Limits on short-range order in an alloy on the lattice of corner-sharing octahedra

The infinite lattice of corner-sharing octahedra consists of the integer points (x, y, z) with exactly one odd coordinate, with metric R² = x² + y² + z². A fraction θ of the sites hold solute atoms (n = 1), and the rest host atoms (n = 0). Each symmetry class of pairs has a mean P = ⟨nᵢnⱼ⟩ and a Warren–Cowley parameter α = (P − θ²)/(θ − θ²).

class | R² | example | pairs per site
1 | 2 | (1,0,0) to (0,1,0) | 4
2 | 4 | (0,1,0) to (2,1,0), ends share 2 class-1 neighbours | 2
2′ | 4 | (−1,0,0) to (1,0,0), ends share 4 class-1 neighbours | 1

Bound α₂′ from both sides, over all arrangements with (θ, α₁, α₂) = (2/5, 0.6, 0.25), (1/3, −0.3, −0.15), (1/2, −0.05, −0.6), (1/4, 0.05, 0.3) or (1/5, −0.25, −0.25).

An inequality that holds in every state of a small cluster can be averaged over all the cluster's symmetry images. That makes it a linear constraint on the moments (θ, P₁, P₂, P₂′) in any configuration, periodic or not. Below, a, b, c, … are the values on a cluster's sites, in order, and brackets give the classes of their pairs. Coexisting domains of periodic structures attain any weighted mean of their moments.

For (2/5, 0.6, 0.25), P = (4 + 6α)/25.
On the equilateral triangle a (1,0,0), b (0,1,0), c (0,0,1) [all pairs in class 1], the integer N = a+b+c has ⟨N⟩ = 3θ and ⟨N²⟩ = 3θ + 6P₁, so (N−1)(N−2) ≥ 0 gives L₁ = 1 − 3θ + 3P₁ ≥ 0.
P₁ = (3θ + L₁ − 1)/3 ≥ 1/15, so α₁ ≥ −7/18. Let I be solute atoms only where y ≡ 1 mod 2 (3-site cell, space group P4/mmm), with moments (1/3, 0, 1/3, 1/3). Let II be host atoms only where x ≡ 1 mod 2 (3-site cell, space group P4/mmm), with moments (2/3, 1/3, 2/3, 2/3). The mixture (4/5) I + (1/5) II attains it.
On (1,0,0), (0,1,0) [in class 1], L₂ = ⟨b(1−a)⟩ = θ − P₁ ≥ 0.
P₁ = θ − L₂ ≤ 2/5, so α₁ ≤ 1. Let III be the pure host, with moments (0, 0, 0, 0). Let IV be the pure solute, with moments (1, 1, 1, 1). The mixture (3/5) III + (2/5) IV attains it.

Now fix α₁ = 0.6, so that P₁ = 38/125.
On the right triangle a (1,0,0), b (0,1,0), c (2,1,0) [ab, ac in class 1; bc in 2], (b+c−a)(b+c−a−1) ≥ 0 gives L₃ = θ − 2P₁ + P₂ ≥ 0.
P₂ = 2P₁ + L₃ − θ ≥ 26/125, so α₂ ≥ 1/5. Let V be solute atoms only where x + y − z ≡ 1 mod 4 (6-site cell, space group R-3m), with moments (1/2, 1/4, 0, 0). The mixture (51/125) III + (48/125) V + (26/125) IV attains it.
On (0,1,0), (2,1,0) [in class 2], L₄ = ⟨b(1−a)⟩ = θ − P₂ ≥ 0.
P₂ = θ − L₄ ≤ 2/5, so α₂ ≤ 1. The mixture (51/125) III + (36/125) I + (38/125) IV attains it.

Now fix α₂ = 0.25, so that P₁ = 38/125 and P₂ = 11/50.
On (−1,0,0), (1,0,0), (0,1,0) [ac, bc in 1; ab in 2′], (a+b−c)(a+b−c−1) ≥ 0 gives L₅ = θ − 2P₁ + P₂′ ≥ 0.
P₂′ = 2P₁ + L₅ − θ ≥ 26/125, so α₂′ ≥ 1/5. Let VI be solute atoms only at (1,0,0), (0,1,0), (2,1,0), (1,2,0), (0,0,1), (2,0,1), (0,2,1), (2,2,1), (1,0,2), (0,1,2), (2,1,2), (1,2,2), with periods (4,0,0), (0,4,0), (0,0,4) (24-site cell, space group Pm-3m), with moments (1/2, 1/4, 1/2, 0). The mixture (51/125) III + (9/25) V + (3/125) VI + (26/125) IV attains it.
On (−1,0,0), (1,0,0) [in class 2′], L₆ = ⟨b(1−a)⟩ = θ − P₂′ ≥ 0.
P₂′ = θ − L₆ ≤ 2/5, so α₂′ ≤ 1. Let VII be solute atoms only at (0,1,0), (1,2,0), (0,3,0), (0,0,1), (1,0,2), (0,0,3), with periods (2,2,2), (2,−2,2), (−2,2,2) (12-site cell, space group Im-3m), with moments (1/2, 1/4, 0, 1/2). The mixture (51/125) III + (9/500) I + (9/25) VII + (107/500) IV attains it. These bounds on α₂′ span 48% of a lone pair's range, −2/3 to 1. They rule out α₂′ = 0.

For (1/3, −0.3, −0.15), P = (1 + 2α)/9, so P₁ = 2/45 and P₂ = 7/90.
On a (0,−1,0), b (−1,0,0), c (1,0,0), d (0,1,0), e (0,0,1) [ab, ac, ae, bd, be, cd, ce, de in 1; ad, bc in 2′], N = a+b+c+d+e has ⟨N⟩ = 5θ and ⟨N²⟩ = 5θ + 16P₁ + 4P₂′, so (N−1)(N−2) ≥ 0 gives L₇ = 1 − 5θ + 8P₁ + 2P₂′ ≥ 0.
P₂′ = (5θ + L₇ − 1 − 8P₁)/2 ≥ 7/45, so α₂′ ≥ 1/5. Let VIII be solute atoms only where 2x + z ≡ 0 mod 4 (6-site cell, space group P4₂/mmc), with moments (1/3, 0, 1/6, 1/3). Let IX be solute atoms only at (0,0,1), (1,0,2), with periods (2,2,0), (2,0,2), (0,2,2) (6-site cell, space group Imma), with moments (1/3, 1/12, 0, 0). The mixture (7/15) VIII + (8/15) IX attains it.
P₂′ = θ − L₆ ≤ 1/3, so α₂′ ≤ 1. Let X be solute atoms only at (2,1,0), (2,3,0), (0,0,1), (1,2,2), (3,2,2), (0,0,3), with periods (4,0,0), (0,4,0), (0,0,4) (24-site cell, space group Pm-3n), with moments (1/4, 0, 0, 1/4). The mixture (16/45) X + (7/15) VIII + (8/45) VII attains it. These bounds on α₂′ span 53% of a lone pair's range, −1/2 to 1. They rule out α₂′ = 0.

For (1/2, −0.05, −0.6), P = (1 + α)/4, so P₁ = 19/80 and P₂ = 1/10.
On the sites of L₇, N = a+b+c+d+e has ⟨N⟩ = 5θ and ⟨N²⟩ = 5θ + 16P₁ + 4P₂′, so (N−2)(N−3) ≥ 0 gives L₈ = 3 − 10θ + 8P₁ + 2P₂′ ≥ 0.
P₂′ = (10θ + L₈ − 3 − 8P₁)/2 ≥ 1/20, so α₂′ ≥ −4/5. Let XI be solute atoms only where 6x + z ≡ 0, 1, 2, 4, 5, 9 mod 12 (18-site cell, space group P-4m2), with moments (1/2, 1/6, 4/9, 1/3). The mixture (3/20) XI + (47/60) V + (1/15) VI attains it.
P₂′ = θ − L₆ ≤ 1/2, so α₂′ ≤ 1. The mixture (9/80) I + (4/5) VII + (3/40) II + (1/80) IV attains it. These bounds on α₂′ span 90% of a lone pair's range, −1 to 1.

For (1/4, 0.05, 0.3), P = (1 + 3α)/16, so P₁ = 23/320 and P₂ = 19/160.
Trivially P₂′ ≥ 0, so α₂′ ≥ −1/3. Let XII be solute atoms only at (0,1,0), with periods (2,2,0), (2,0,2), (0,2,2) (6-site cell, space group I4/mmm), with moments (1/6, 0, 0, 0). The mixture (3/40) III + (51/80) XII + (1/20) V + (19/80) VI attains it.
P₂′ = θ − L₆ ≤ 1/4, so α₂′ ≤ 1. The mixture (63/160) III + (27/80) I + (21/80) VII + (1/160) IV attains it. These bounds on α₂′ span 100% of a lone pair's range, −1/3 to 1.

For (1/5, −0.25, −0.25), P = (1 + 4α)/25, so P₁ = 0 and P₂ = 0.
On the regular octahedron a (0,0,−1), b (0,−1,0), c (−1,0,0), d (1,0,0), e (0,1,0), f (0,0,1) [ab, ac, ad, ae, bc, bd, bf, ce, cf, de, df, ef in 1; af, be, cd in 2′], N = a+b+c+d+e+f has ⟨N⟩ = 6θ and ⟨N²⟩ = 6θ + 24P₁ + 6P₂′, so (N−1)(N−2) ≥ 0 gives L₉ = 1 − 6θ + 12P₁ + 3P₂′ ≥ 0.
P₂′ = (6θ + L₉ − 1 − 12P₁)/3 ≥ 1/15, so α₂′ ≥ 1/6. Let XIII be solute atoms only at (0,0,−1), (2,1,0), (0,3,0), (0,0,1), (1,2,2), (3,2,2), with periods (4,0,0), (2,4,0), (2,0,4) (24-site cell, space group I4/mcm), with moments (1/4, 0, 0, 1/6). The mixture (3/5) XII + (2/5) XIII attains it.
P₂′ = θ − L₆ ≤ 1/5, so α₂′ ≤ 1. The mixture (1/5) III + (4/5) X attains it. These bounds on α₂′ span 67% of a lone pair's range, −1/4 to 1. They rule out α₂′ = 0.

The searches whose results were kept took 0.04 s, with candidate clusters and inequalities already listed.